The saturation field of a Heisenberg magnet on a graph of five sites and five bonds

Site i has spin sᵢ and spin vector Sᵢ (ħ = 1). When −BΣᵢ Sᵢᶻ is added, the fully polarized state is a ground state exactly when B ≥ B*. Enclose B* for
  (a) H = 2S₁·S₂ + 2S₂·S₃ + 2S₂·S₄ + 2S₂·S₅ + S₄·S₅, with all spins 1/2
  (b) H = 2S₁·S₂ + 3S₂·S₃ + 3S₂·S₄ + 3S₂·S₅ + 3S₄·S₅, with all spins 1/2
  (c) H = 2S₁·S₂ + 2S₂·S₃ + 2S₂·S₄ + 3S₂·S₅ + S₄·S₅, with spin 1 on sites 1 and 3; 2 on site 2; 3/2 on sites 4 and 5

Bounds are rounded outwards (lower ones down, upper ones up). Percentages come from the rounded numbers as printed.

(a) Put nᵢ = sᵢ − Sᵢᶻ ≥ 0 and let J be the couplings. Counted from the polarized state, the energy is Σ Jnᵢnⱼ + Σ (B − Σⱼ Jsⱼ)nᵢ plus the transverse exchange. With |A|² = A†A, that exchange is the cross part of W/2, where
  W = (1/2)|4S₁⁺ + S₂⁺|² + (1/2)|S₂⁺ + 4S₃⁺|² + |S₂⁺ + 2S₄⁺ + 2S₅⁺|² + 3|S₄⁺ − S₅⁺|².
The rest of W is Σ κᵢSᵢ⁻Sᵢ⁺, and Sᵢ⁻Sᵢ⁺ = nᵢ(2sᵢ + 1 − nᵢ) ≤ 2sᵢnᵢ. Both W and Σ Jnᵢnⱼ are nonnegative and can be dropped. So no number of flips lowers the energy once B ≥ Σⱼ Jsⱼ + κᵢsᵢ at every site:
site | Σⱼ Jsⱼ | κᵢ | field
1 | 1 | 8 | 5
2 | 4 | 1/2 + 1/2 + 1 = 2 | 5
3 | 1 | 8 | 5
4 | 3/2 | 4 + 3 = 7 | 5
5 | 3/2 | 4 + 3 = 7 | 5
So B* ≤ 5.

One magnon, made by Σ uᵢSᵢ⁻, lowers the energy if B < Σ Jsᵢsⱼ(uᵢ − uⱼ)²/Σ sᵢuᵢ². With u = (−1, 4, −1, −1, −1),
  B* ≥ [2·5²]/[2·1² + (1/2)·4²] = 5. The bounds meet, so B* = 5.

(b) Now
  W = (1/3)|6S₁⁺ + S₂⁺|² + (1/11)|3S₂⁺ + 11S₃⁺|² + (1/8)|3S₂⁺ + 8S₄⁺ + 3S₅⁺|² + (5/88)|3S₂⁺ + 11S₅⁺|² + (7/33)|S₂⁺|².
It is enough that B reach these fields:
site | Σⱼ Jsⱼ | κᵢ | field
1 | 1 | 12 | 7
2 | 11/2 | 1/3 + 9/11 + 9/8 + 45/88 + 7/33 = 3 | 7
3 | 3/2 | 11 | 7
4 | 3 | 8 | 7
5 | 3 | 9/8 + 55/8 = 8 | 7
So B* ≤ 7.

With u = (−1, 7, −2, −2, −2),
  B* ≥ [(1/2)·8² + (9/4)·9²]/[(1/2)·1² + (1/2)·7² + (3/2)·2²] = 857/124 ≥ 6.9112.

Hence 6.9112 ≤ B* ≤ 7, a gap of 1.3% of the lower bound. Numerically (uncertified) B* ≈ 6.9155, so the upper bound has 95% of the slack.

(c) Now
  W = (1/50)|25S₁⁺ + 4S₂⁺|² + (1/50)|4S₂⁺ + 25S₃⁺|² + (1/6)|3S₂⁺ + S₄⁺ + 6S₅⁺|² + (1/100)|6S₂⁺ + 25S₄⁺|² + (11/12)|S₄⁺|².
It is enough that B reach these fields:
site | Σⱼ Jsⱼ | κᵢ | field
1 | 4 | 25/2 | 33/2
2 | 23/2 | 8/25 + 8/25 + 3/2 + 9/25 = 5/2 | 33/2
3 | 4 | 25/2 | 33/2
4 | 11/2 | 1/6 + 25/4 + 11/12 = 22/3 | 33/2
5 | 15/2 | 6 | 33/2
So B* ≤ 33/2.

With u = (−1, 3, −1, −1, −2),
  B* ≥ [14·4² + 9·5² + (9/4)·1²]/[(7/2)·1² + 2·3² + (3/2)·2²] = 361/22 ≥ 16.4090.

Hence 16.4090 ≤ B* ≤ 16.5, a gap of 0.55% of the lower bound. Numerically B* ≈ 16.4366, so the upper bound has 70% of the slack.